Exact dimer ground states of a spin-½ chain with two dimers per cell

Each cell n ∈ ℤ has spins aₙ, bₙ, cₙ and dₙ of length ½ (ħ = 1), in that order. With Tₙ = aₙ + bₙ and Uₙ = cₙ + dₙ,

H = D + λV, D = Σₙ [0.5 Tₙ² + 0.5 Uₙ²], V = Σₙ [dₙ·Tₙ₊₁ + cₙ·Tₙ + 2 bₙ·Uₙ].

Singlets on these dimers have energy 0. Bracket the range −λ₋ ≤ λ ≤ λ₊ in which no state is lower.

If C is a spin, or a sum of spins, outside a dimer of total spin T, and has length at most ℓ, then −r T²/2 ≤ C·T ≤ ℓ T²/2, with r = 1 for ℓ = ½ and ℓ + 1 otherwise, the triplet being the worst case. H ≥ 0 as long as each dimer's term in D pays for its terms in λV.

For λ > 0, the terms of V, grouped by dimer, obey (dₙ₋₁ + cₙ)·Tₙ ≥ −2 Tₙ²/2 and 2 bₙ·Uₙ ≥ −2 Uₙ²/2, so λ₊ ≥ 1/2.

Any state with ⟨λV⟩ < 0 wins once |λ| > ⟨D⟩/|⟨V⟩|. As a product state that repeats every cell, couple b₁ with c₁ to a singlet, so that ⟨b₁·c₁⟩ = −3/4; likewise d₁ with a₂. Per cell this has ⟨D⟩ = 3/2 and ⟨V⟩ = −3, so λ₊ ≤ 1/2. So λ₊ = 1/2 exactly.

For λ < 0, the terms of −V, grouped by dimer, obey −(dₙ₋₁ + cₙ)·Tₙ ≥ −Tₙ²/2 and −2 bₙ·Uₙ ≥ −Uₙ²/2, so λ₋ ≥ 1.

As a product state that repeats every cell, point a₁, b₁, c₁, d₁ up. Per cell this has ⟨D⟩ = 2 and ⟨V⟩ = 2, so λ₋ ≤ 1. So λ₋ = 1 exactly.